Spin conditions in density-matrix bounds: FSiS with Si–S at 3.3 Å, (7e, 6o)

The model geometry is Cs, with these bond lengths in Å: Si–F 1.62; Si–S 1.96. Angle: S–Si–F 126°. From there Si–S is set to 3.3 Å, the pieces moving rigidly. H is the Coulomb Hamiltonian of 7 electrons in the 6 natural orbitals of a ²A′ CASSCF/cc-pVDZ solution, with 16 inner orbitals (12 a′, 4 a″) kept full. This finite model is defined by its integrals in double precision, and its lower bounds say nothing about the continuum.

Orbitals (Cs labels; main atomic weights):
1 (a′): S 3s
2 (a′): on Si; Si 3s 83%, Si 3p 11%
3 (a′): σ(Si–S); S 3p 61%, Si 3p 35%
4 (a′): S 3p
5 (a′): σ*(Si–S); Si 3p 59%, S 3p 35%
6 (a″): Si 3pπ

The determinant Φ with occupations |222100⟩ and unpaired spins up lies at −785.8176 hartree. E is H's lowest doublet eigenvalue, in millihartree (mEh) from there, and −E will be called the correlation energy. How much does each way of imposing the spin tighten the lower bound, and can the bounds order the doublet and the quartet of this H?

Energy bounds are rounded outwards (lower ones down, upper ones up). The gaps and percentages that follow come from the printed numbers.

⟨H⟩ is linear in the one- and two-electron density matrices (the moments), so its minimum under conditions that every state obeys is a lower bound, here certified in interval arithmetic. The minimizing moments are called the optimum. With annihilators a, occupations n = a†a and their total N, ⟨B†B⟩ ≥ 0 for any linear combination B of monomials aa (D), a†a† (Q) or a†a (G). For aaa (T1) or a†aa (T2), the three-electron terms cancel in ⟨B†B + BB†⟩ ≥ 0. T2′ is ⟨B†B + CC†⟩ ≥ 0, where C is of type a†aa and B adds single annihilators to it.

Full CI (115 ²A′ functions) gives a state Ψ with the leading weights |222100⟩ 0.809, |220120⟩ 0.104, |221110⟩ 0.052, |202102⟩ 0.019, |211102⟩ 0.0071, |200122⟩ 0.0029 and occupations 1.999, 1.941, 1.722, 1.000, 0.275, 0.063. Ψ proves E ≤ −67.175 and is numerically exact, so a lower bound's gap to that is its own slack. The lowest quartet (⁴A′, led by |221110⟩ 0.966, |201112⟩ 0.024) is at most −25.579 and the lowest sextet (⁶A″, led by |211111⟩ 0.999, |112111⟩ 0.00096) is at most 130.5.

With only ⟨X(N − 7)⟩ = 0, for X = 1 or a†a, every spin is admitted. ⟨X(S_z − 1/2)⟩ = 0 admits every S ≥ 1/2. ⟨S²⟩ = 3/4 can also be put on spin-averaged moments. One can also fix ⟨S²⟩ together with any S_z of the doublet. In the top component, S_z = 1/2, which is Ψ's and has 4 ↑ and 3 ↓ electrons, ⟨S₋S₊⟩ = 3/4 − 1/2×3/2 = 0, so ⟨XS₊⟩ = 0 as well.

Lower bounds on E, with gaps over the correlation energy (– was not run):
imposed | moments | DQG | DQG+T1 | DQG+T1+T2′ | seconds | ⟨S²⟩ at DQG
no spin | 237 | −76.67 (14%) | −68.418 (1.9%) | −67.409 (0.35%) | 0.1/0.2/1 | 0.57
S², averaged | 237 | −76.42 (14%) | −68.300 (1.7%) | −67.409 (0.35%) | 0.1/0.2/0.8 | 0.75
S_z = 1/2 alone | 578 | −71.48 (6.4%) | −67.447 (0.40%) | – | 0.3/0.6 | 0.80
S², S_z = 1/2, S₊ | 578 | −71.35 (6.2%) | −67.440 (0.39%) | −67.180 (0.0074%) | 0.3/0.8/4.3 | 0.75

The top component closes 55% of the averaged DQG gap.

With S_z = 1/2 alone, the DQG optimum breaks ⟨XS₊⟩ = 0 for X = a†₄↓a₄↑.
term of XS₊ | Ψ | that optimum
a†₁↑a†₄↓a₄↑a₁↓ | 0.000 | 0.000
a†₂↑a†₄↓a₄↑a₂↓ | −0.001 | −0.001
a†₃↑a†₄↓a₄↑a₃↓ | −0.017 | −0.019
n₄↓ − n₄↑n₄↓ | 0.036 | 0.044
a†₄↓a†₅↑a₅↓a₄↑ | −0.018 | −0.009
a†₄↓a†₆↑a₆↓a₄↑ | 0.000 | 0.001
sum | 0.000 | 0.016

Even in the top component, the DQG optimum violates T1, for example on orbitals 2 [on Si], 3 [σ(Si–S)], 5 [σ*(Si–S)] and 6 [Si 3pπ]. Take B₁ = a₆↑a₃↓a₂↓ and B₂ = a₆↓a₅↑a₂↓ (braces are anticommutators).
rounded mean of | Ψ | DQG
{B₁†, B₁} = n₂↓n₃↓n₆↑ + (1−n₂↓)(1−n₃↓)(1−n₆↑) = 1 − n₂↓ − n₃↓ − n₆↑ + n₂↓n₃↓ + n₂↓n₆↑ + n₃↓n₆↑ | 0.000 | 0.010
{B₂†, B₂} = n₂↓n₅↑n₆↓ + (1−n₂↓)(1−n₅↑)(1−n₆↓) | 0.000 | −0.003
{B₁†, B₂} = [n₂↓ + (1−n₂↓)]a†₃↓a†₆↑a₆↓a₅↑ = a†₃↓a†₆↑a₆↓a₅↑ | 0.000 | 0.017
The last column's −0.003 for B₂ is already impossible, and the cross term makes it worse. For B = B₁ − B₂, ⟨B†B + BB†⟩ = 0.010 − 0.003 − 2×0.017 = −0.027, against 0.000 in Ψ. Alone, this 2×2 block gives E ≥ −70.98, closing 8.9% of the gap.

There too, the DQG optimum violates T2, for example on orbitals 2 [on Si], 3 [σ(Si–S)] and 5 [σ*(Si–S)]. Take B₁ = n₂↑a₃↓, B₂ = n₂↓a₃↓ and B₃ = a†₂↑a₅↑a₂↓.
rounded mean of | Ψ | DQG
{B₁†, B₁} = n₂↑n₃↓ + n₂↑(1−n₃↓) = n₂↑ | 0.970 | 0.958
{B₂†, B₂} = n₂↓n₃↓ + n₂↓(1−n₃↓) | 0.971 | 0.955
{B₃†, B₃} = (1−n₂↑)n₂↓n₅↑ + n₂↑(1−n₂↓)(1−n₅↑) | 0.004 | 0.000
{B₁†, B₂} = n₂↑n₂↓n₃↓ + n₂↑n₂↓(1−n₃↓) = n₂↑n₂↓ | 0.966 | 0.951
{B₁†, B₃} = −a†₂↑a†₃↓a₂↑a†₂↑a₅↑a₂↓ = −a†₂↑a†₃↓a₅↑a₂↓ | −0.001 | −0.012
{B₂†, B₃} = −a†₂↑a₅↑a₂↓a†₂↓a†₃↓a₂↓ = a†₂↑a†₃↓a₅↑a₂↓ | 0.001 | 0.012
For B = B₁ − B₂ + B₃, the last column gives ⟨B†B + BB†⟩ = 0.958 + 0.955 + 0.000 − 2×0.951 − 2×0.012 − 2×0.012 = −0.037, against 0.009 in Ψ. Alone, this 3×3 block gives E ≥ −70.74, closing 15% of the gap.

With averaged moments, the DQG optimum violates T1, for example on orbitals 3 [σ(Si–S)] and 4 [S 3p]. For B = a₄↓a₄↑a₃↑, {B†, B} = n₃↑n₄↑n₄↓ + (1−n₃↑)(1−n₄↑)(1−n₄↓) = 1 − n₃↑ − n₄↑ − n₄↓ + n₃↑n₄↑ + n₃↑n₄↓ + n₄↑n₄↓ has the rounded mean 0.000 in the averaged Ψ, but −0.014 in that optimum.

The quartet is bounded with averaged moments and ⟨S²⟩ = 15/4. With the top component's bounds and the two trial energies, that encloses its height above the doublet.
conditions | quartet ≥ | at least | at most
DQG | −33.62 | −33.62 − (−67.175) = 33.555 | −25.579 − (−71.35) = 45.771
DQG+T1 | −25.766 | −25.766 − (−67.175) = 41.409 | −25.579 − (−67.440) = 41.861
DQG+T1+T2′ | −25.611 | −25.611 − (−67.175) = 41.564 | −25.579 − (−67.180) = 41.601
DQG proves that the doublet is the lower of the two in these orbitals, and the last rung pins the splitting to a width of 0.037, or 0.089% of the trial energies' difference.